Anticommutation bounds for the XYZ model on a 10-site fragment of the square lattice

With Pauli matrices X, Y, Z on 10 sites, H is the sum of
XᵢXⱼ + 2YᵢYⱼ + 4ZᵢZⱼ on i–j = 1–2, 1–3, 2–4, 3–4, 4–5, 4–6, 5–7, 6–7, 7–8, 7–9, 8–10, 9–10
Bound its lowest eigenvalue E₀.

Bounds, including those on the stars' eigenvalues, are rounded outwards (lower ones down, upper ones up). Percentages come from the printed bounds.

The 36 terms alone give E₀ ≥ −12×1 − 12×2 − 12×4 = −84. If strings P anticommute in pairs, (Σ cP)² = Σ c². Split H into such groups, and add up their minima:
  X₁X₂ + 4Z₁Z₃ ≥ −√17
  2Y₁Y₂ + X₁X₃ ≥ −√5
  4Z₁Z₂ + 2Y₁Y₃ ≥ −√20
  X₂X₄ + 2Y₃Y₄ + 4Z₄Z₆ ≥ −√21
  2Y₂Y₄ + 4Z₃Z₄ + X₄X₅ ≥ −√21
  4Z₂Z₄ + 2Y₄Y₅ + X₄X₆ ≥ −√21
  X₃X₄ + 4Z₄Z₅ + 2Y₄Y₆ ≥ −√21
  X₅X₇ + 4Z₆Z₇ + 2Y₇Y₈ ≥ −√21
  2Y₅Y₇ + X₇X₈ + 4Z₇Z₉ ≥ −√21
  4Z₅Z₇ + 2Y₆Y₇ + X₇X₉ ≥ −√21
  X₆X₇ + 4Z₇Z₈ + 2Y₇Y₉ ≥ −√21
  X₈X₁₀ + 2Y₉Y₁₀ ≥ −√5
  2Y₈Y₁₀ + 4Z₉Z₁₀ ≥ −√20
  4Z₈Z₁₀ + X₉X₁₀ ≥ −√17
So E₀ ≥ −2×√17 − 2×√5 − 2×√20 − 8×√21 ≥ −58.324.

Halving some terms between two groups does better:
  X₁X₂ + 2Z₁Z₃ ≥ −√5
  2Y₁Y₂ + 2Z₁Z₃ ≥ −√8
  2Z₁Z₂ + X₁X₃ ≥ −√5
  2Z₁Z₂ + 2Y₁Y₃ ≥ −√8
  X₂X₄ + 4Z₄Z₅ + 2Y₄Y₆ ≥ −√21
  2Y₂Y₄ + 4Z₃Z₄ + X₄X₅ ≥ −√21
  4Z₂Z₄ + 2Y₃Y₄ + X₄X₆ ≥ −√21
  X₃X₄ + 2Y₄Y₅ + 4Z₄Z₆ ≥ −√21
  X₅X₇ + 2Y₇Y₈ + 4Z₇Z₉ ≥ −√21
  2Y₅Y₇ + X₆X₇ + 4Z₇Z₈ ≥ −√21
  4Z₅Z₇ + 2Y₆Y₇ + X₇X₉ ≥ −√21
  4Z₆Z₇ + X₇X₈ + 2Y₇Y₉ ≥ −√21
  X₈X₁₀ + 2Z₉Z₁₀ ≥ −√5
  2Y₈Y₁₀ + 2Z₉Z₁₀ ≥ −√8
  2Z₈Z₁₀ + X₉X₁₀ ≥ −√5
  2Z₈Z₁₀ + 2Y₉Y₁₀ ≥ −√8
So E₀ ≥ −4×√5 − 4×√8 − 8×√21 ≥ −56.919.

Or split H into stars, each with half of each of one site's bonds. Their lowest eigenvalues are at least −4.925 for {1,2,3,5,6,8,9,10} and −8.723 for {4,7}, so E₀ ≥ −56.846.

From above, take a stabilizer state with Z₁Z₂ = Z₁Z₃ = Z₂Z₄ = Z₄Z₅ = Z₄Z₆ = Z₅Z₇ = Z₇Z₈ = Z₇Z₉ = Z₈Z₁₀ = −1. Then Z₃Z₄ = Z₁Z₂·Z₁Z₃·Z₂Z₄ = −1, Z₆Z₇ = Z₄Z₅·Z₄Z₆·Z₅Z₇ = −1 and Z₉Z₁₀ = Z₇Z₈·Z₇Z₉·Z₈Z₁₀ = −1. The other 24 terms average 0, as each anticommutes with one of these (X₁X₂ with Z₁Z₃, Y₁Y₂ with Z₁Z₃, X₁X₃ with Z₁Z₂, Y₁Y₃ with Z₁Z₂, X₂X₄ with Z₁Z₂, Y₂Y₄ with Z₁Z₂, X₃X₄ with Z₁Z₃, Y₃Y₄ with Z₁Z₃, …). So E₀ ≤ −12×4 = −48.

Diagonalization certifies −52.64674 ≤ E₀ ≤ −52.64673. Relative to that upper bound, the groups are 8.1% off, the stars 8.0% and the stabilizer state 8.8%. A moment bound minimizes ⟨H⟩ requiring only ⟨O†O⟩ ≥ 0, for O in the span of 1 and:
  the 30 single Paulis (42 moments after symmetry): no gain over −84
  the 36 terms, knowing only which anticommute (Lovász): E₀ ≥ −55.751, 5.9% off
  the terms, with their true products (87 moments): E₀ ≥ −54.190, 2.9% off
  + all strings on a site or bond (183 moments, 0.2 s): E₀ ≥ −53.267, 1.2% off
  + products of touching terms (702 moments, 4 s): E₀ ≥ −52.660, 0.025% off
  + products of any two terms (1872 moments, 150 s): E₀ ≥ −52.6468, <0.001% off

Uncertified means of each type of term:
term | Lovász | last relaxation | a ground state
XX | −0.309 | −0.248 | −0.248
YY | −0.445 | −0.275 | −0.275
ZZ | −0.862 | −0.897 | −0.897